Dicke model of 20 qubits with a direct dipole coupling

N = 20 qubits with Pauli matrices X, Y, Z couple to an untruncated mode through q = a + a† and y = ΣXᵢ/√N. In units of a's quantum,
H = a†a + 0.25ΣZᵢ + qy + 0.1y².
Enclose the ground energy E over all spin sectors, and ⟨q²⟩.

Bounds are rounded outwards (lower ones down, upper ones up), and product states' energies are rounded up. Gaps come from the printed numbers.

With |A|² = A†A, a†a = |a − a†|²/4 + q²/4 − 1/2, so the commuting coordinates x = (q, y) have the potential xᵀKx/4, with K = [1, 2; 2, 0.4]. The qubits' splitting is Δ = 0.5. If their total spin were an oscillator (Holstein–Primakoff), the squared frequencies would be the eigenvalues of diag(1, 0.5)(K + diag(0, 0.5)), so z² − 1.45z − 1.55 = 0 and z ≈ −0.716, 2.17. A negative root means that ⟨X⟩ = 0 is unstable at large N, so there is no estimate. A product state with ⟨X⟩ = 0.99, and each mode in its best Gaussian state, gives E ≤ −18.34514. Ritz's method on 1701 permutation-symmetric states about ⟨X⟩ = 0 gives E ≤ −18.34957, a gain of C ≈ 0.00443.

From below, subtract |A|²/4 for one operator A on each mode and each qubit, as if the ground state were a Gaussian in x.
For a: A = (a − a†) + 0.996q + 1.993y. Its commutator leaves (0.996 − 1)/2 = −0.002.
For a qubit: A = −icY + 1.898(X − y/√20) + (0.084q + 0.169y)/√20. Its own X has the weight 1.898 + (0.169 − 1.898)/20 = 1.81155, so c = 0.5/1.81155 ≈ 0.276007 makes the commutator supply 0.25Z. In the sum over the group, Σ(X − y/√N)² = N − y² and its cross terms cancel, so the group costs 20(c² + 1.898²)/4 ≤ 18.39292.
Let W's rows be the linear forms in x that end each A. What is left of K is
K + diag(0, 1.898²) − WᵀW = [0.000928, 0.000776; 0.000776, 0.001794].
That is positive semidefinite, with the nonzero pivots 9.3e-4, 0.0011, so E ≥ −0.002 − 18.39292 = −18.39492.

With more digits, and with parts of W left out:
restriction | lower bound | gap/C | time
no x in the mode's A (adiabatic) | −18.846 | 112 | 9 ms
W diagonal | −18.882 | 120 | 9 ms
no q in the qubits' A | −18.385 | 8.0 | 8 ms
no y in the mode's A | −18.843 | 111 | 9 ms
no restriction | −18.38293 | 7.5 | 9 ms

Re-optimized squares give H + 0.01q² ≥ −17.62084 and H − 0.01q² ≥ −19.20947. Subtracting E ≤ −18.34957 and dividing shows 72.873 ≤ ⟨q²⟩ ≤ 85.99 in the ground state, where a's vacuum has 1.

With one thing changed, and C taken afresh in each row:
change | product state's ⟨X⟩ | its energy | oscillator estimate | E | gap/C
mode–qubit couplings × 0.25 | 0 | −4.900000 | −4.945299 | [−4.945239, −4.945191] | 0.0011
× 0.5 | 0.591 | −5.016 | unstable | [−5.217, −5.177] | 0.25
× 0.75 | 0.964 | −9.918 | unstable | [−9.992, −9.933] | 3.9
× 1.5 | 0.998 | −43.1438 | unstable | [−43.1608, −43.1458] | 7.5
× 2 | 0.999 | −78.0674 | unstable | [−78.0888, −78.0802] | 0.67
each N × 4 | 0.99 | −73.3865 | unstable | [−73.4229, −73.3911] | 6.9
each N × 20 | 0.99 | −366.9407 | unstable | [−366.9781, −366.9467] | 5.2